A sum of squares for two coupled anharmonic coordinates

(a) A particle in two dimensions has H = −∇² + V with V = 2x⁴ + y⁴/4 + xy²/4 + x²/4 (ħ²/2m = 1). E₀ is its lowest energy. Enclose E₀ between a sum of squares and a Gaussian.
(b) As in (a), with V = 2x⁴ + 2y⁴ + xy²/4 + x²/4.
(c) As in (a), with V = 2x⁴ + 9y⁴ + xy²/4 + x²/4.

Bounds are rounded outwards (lower ones down, upper ones up). Gaps and percentages come from the rounded numbers as printed.

(a) For any real vector field W, H = ΣAᵢ†Aᵢ + U with Aᵢ = ∂ᵢ + Wᵢ and U = V + div W − |W|². So E₀ ≥ min U.

W = (2x/3, 2y/3) has div W = 4/3 and |W|² = 4x²/9 + 4y²/9, so
  U = 2x⁴ + y⁴/4 + xy²/4 − 7x²/36 − 4y²/9 + 4/3
    = 2(x² − 1/9)² + (1/4)(y² + x/2 − 8/9)² + (3/16)(x + 16/27)² + 254/243
and E₀ ≥ 254/243 > 1.04.

W = (4x/3, 2y/3) has div W = 2 and |W|² = 16x²/9 + 4y²/9, so
  U = 2x⁴ + y⁴/4 + xy²/4 − 55x²/36 − 4y²/9 + 2
    = 2(x² − 4/9)² + (1/4)(y² + x/2 − 8/9)² + (3/16)(x + 16/27)² + 326/243
and E₀ ≥ 326/243 > 1.34.

W = (4x/3 + 1/15, 2y/3) has div W = 2 and |W|² = 16x²/9 + 4y²/9 + 8x/45 + 1/225, so
  U = 2x⁴ + y⁴/4 + xy²/4 − 55x²/36 − 4y²/9 − 8x/45 + 449/225
    = 2(x² − 4/9)² + (1/4)(y² + x/2 − 8/9)² + (3/16)(x + 16/135)² + 8507/6075
and E₀ ≥ 8507/6075 > 1.40.

W = (y²/12 + 3x/2, 2y/3) has div W = 13/6 and |W|² = y⁴/144 + xy²/4 + 9x²/4 + 4y²/9, so
  U = 2x⁴ + 35y⁴/144 − 2x² − 4y²/9 + 13/6
    = 2(x² − 1/2)² + (35/144)(y² − 32/35)² + 461/315
and E₀ ≥ 461/315 > 1.46.

Upper bound. Let ψ² be Gaussian with variances (α, β) and mean (x₀, 0), so that its kinetic energy is 1/(4α) + 1/(4β). Here ⟨V⟩ = 2x₀⁴ + 12x₀²α + 6α² + 3β²/4 + x₀β/4 + x₀²/4 + α/4. With α = 1/4, β = 1/2 and x₀ = 0, E₀ ≤ (1 + 1/2) + (3/8 + 3/16 + 1/16) = 17/8 < 2.13.

So 1.46 ≤ E₀ ≤ 2.13, a gap of 32% of the zero-point energy. Numerically (uncertified) E₀ ≈ 2.072. On the same scale the lower bounds 1.04, 1.34, 1.40 and 1.46 miss it by 50%, 35%, 32% and 30%, and the upper by 2.8%.

(b) W = (4x/3, 4y/3) has div W = 8/3 and |W|² = 16x²/9 + 16y²/9, so
  U = 2x⁴ + 2y⁴ + xy²/4 − 55x²/36 − 16y²/9 + 8/3
    = 2(x² − 4/9)² + 2(y² + x/16 − 4/9)² + (31/128)(x + 64/279)² + 520/279
and E₀ ≥ 520/279 > 1.863.

Upper bound. Here ⟨V⟩ = 2x₀⁴ + 12x₀²α + 6α² + 6β² + x₀β/4 + x₀²/4 + α/4. With α = 1/4, β = 1/4 and x₀ = 0, E₀ ≤ (1 + 1) + (3/8 + 3/8 + 1/16) = 45/16 < 2.813.

So 1.863 ≤ E₀ ≤ 2.813, a gap of 35% of the zero-point energy. Numerically (uncertified) E₀ ≈ 2.7421. On the same scale the lower bound misses it by 32%, and the upper by 2.6%.

(c) W = (3x/2, 3y/2) has div W = 3 and |W|² = 9x²/4 + 9y²/4, so
  U = 2x⁴ + 9y⁴ + xy²/4 − 2x² − 9y²/4 + 3
    = 2(x² − y²/16 − 1/2)² + (1151/128)(y² − 168/1151)² + (1/4)(xy + y/2)² + 3y²/16 + 2657/1151
and E₀ ≥ 2657/1151 > 2.30.

W = (3x/2, 2y) has div W = 7/2 and |W|² = 9x²/4 + 4y², so
  U = 2x⁴ + 9y⁴ + xy²/4 − 2x² − 4y² + 7/2
    = 2(x² − y²/16 − 1/2)² + (1151/128)(y² − 280/1151)² + (1/4)(xy + y/2)² + 3y²/16 + 5681/2302
and E₀ ≥ 5681/2302 > 2.46.

Upper bound. Here ⟨V⟩ = 2x₀⁴ + 12x₀²α + 6α² + 27β² + x₀β/4 + x₀²/4 + α/4. With α = 1/4, β = 1/6 and x₀ = 0, E₀ ≤ (1 + 3/2) + (3/8 + 3/4 + 1/16) = 59/16 < 3.69.

So 2.46 ≤ E₀ ≤ 3.69, a gap of 34% of the zero-point energy. Numerically (uncertified) E₀ ≈ 3.612. On the same scale the lower bounds 2.30 and 2.46 miss it by 36% and 32%, and the upper by 2.2%.